Three polarized electrons on a sphere around a monopole

Three polarized electrons move on a continuous sphere of radius R = 2 bohr, pierced evenly by eight flux quanta (all Landau levels, no Zeeman term). In units of R and ħ²/mR², and with kinetic momenta π, H = Σ½πᵢ² + ΣV over three pairs, with V = 2/r along the chord r. E is the lowest level with L = 1.

Bounds are rounded outwards (lower ones down, upper ones up). Gaps come from the printed numbers.

Shells l = 4, 5, 6, 7, … have energies 2, 7, 13, 20, … This symmetry first occurs in the configuration (4)³, and has 1, 1, 2, 2, 3, 1, 2, … multiplets at kinetic energies 6, 11, 16, 17, 22, 24, 27, … So r ≤ 2 gives E ≥ 6 + 3 × 1 = 9.

In Legendre polynomials 1/r = ΣPₖ and r = 4/3 − (4/5)P₁ − (4/21)P₂ − (4/45)P₃ − (4/77)P₄ − … By exchange symmetry and angular momentum J, that state and the first of some other symmetries have these numbers of pairs.
pair | J | ⟨1/r⟩ = ⟨P₀⟩ + ⟨P₁⟩ + … | ⟨r⟩ | L = 1 | L = 4 | L = 5 | L = 6
(4)², antisymmetric | 1 | 1 − 19/25 + 119/275 − 49/275 + 7/143 + … = 228/425 | 3024/1615 | 0 | 11/30 | 13/15 | 0
(4)², antisymmetric | 3 | 1 − 14/25 + 334/3025 + 191/3025 − 73/1573 + … ≈ 0.57654 | 1.7568 | 14/9 | 686/495 | 14/55 | 4/11
(4)², antisymmetric | 5 | 1 − 1/5 − 133/605 + 49/605 + 581/20449 + … ≈ 0.67882 | 1.5269 | 13/9 | 5/18 | 10/13 | 25/13
(4)², antisymmetric | 7 | 1 + 8/25 − 392/3025 − 392/3025 − 784/20449 + … ≈ 1.0171 | 1.1157 | 0 | 32/33 | 476/429 | 102/143
For L = 1, first order is 6 + 2 × (0.8968 + 0.9805), so E ≤ 9.755. Bazley's V ≥ Π(ΠV⁻¹Π)⁻¹Π, with Π projecting on this configuration, puts 1/⟨r⟩ for ⟨1/r⟩, giving 6 + 2 × (0.8854 + 0.9460) ≈ 9.663. The untouched levels start at 11, so E ≥ 9.662.

Projecting V + c on all products under a kinetic cut leaves the others above cut − 3c. For example 1/(V + 13.7) ≈ 0.0644 − 0.00644P₁ − 0.00518P₂ − 0.00430P₃ − … Against Rayleigh–Ritz there, relative to the Coulomb shift 3.75:
cut | multiplets | c | lower | upper | gap | time
17 | 4 | 2.4 | 9.7446 | 9.7483 | 0.099% | 40 ms
27 | 10 | 5.7 | 9.74658 | 9.74724 | 0.018% | 0.16 s
37 | 23 | 9 | 9.74695 | 9.74707 | 0.0032% | 0.42 s
51 | 47 | 13.7 | 9.747017 | 9.747045 | 0.00075% | 1.6 s
At the last cut c = 0 would give 9.746895. Altogether 9.747017 ≤ E ≤ 9.747045. In the trial state's main configurations, the projected (and trial) state has weight 0.999 (0.999) in (4)³, and its pairs average P₁ ≈ −0.391 (−0.391), P₂ ≈ −0.052 (−0.052) and P₃ ≈ 0.081 (0.081).

The same method encloses those other symmetries' lowest levels.
symmetry | first in | first order | lowest level | against E
L = 4 | (4)³ | 6 + 2 × (0.1967 + 0.7990 + 0.1886 + 0.9863) ≈ 10.341 | [10.2553, 10.2582] | 0.508255 to 0.511183 above
L = 5 | (4)³ | 6 + 2 × (0.4649 + 0.1468 + 0.5222 + 1.1285) ≈ 10.525 | [10.4316, 10.4346] | 0.684555 to 0.687583 above
L = 6 | (4)³ | 6 + 2 × (0.2097 + 1.3054 + 0.7255) ≈ 10.481 | [10.3911, 10.3929] | 0.644055 to 0.645883 above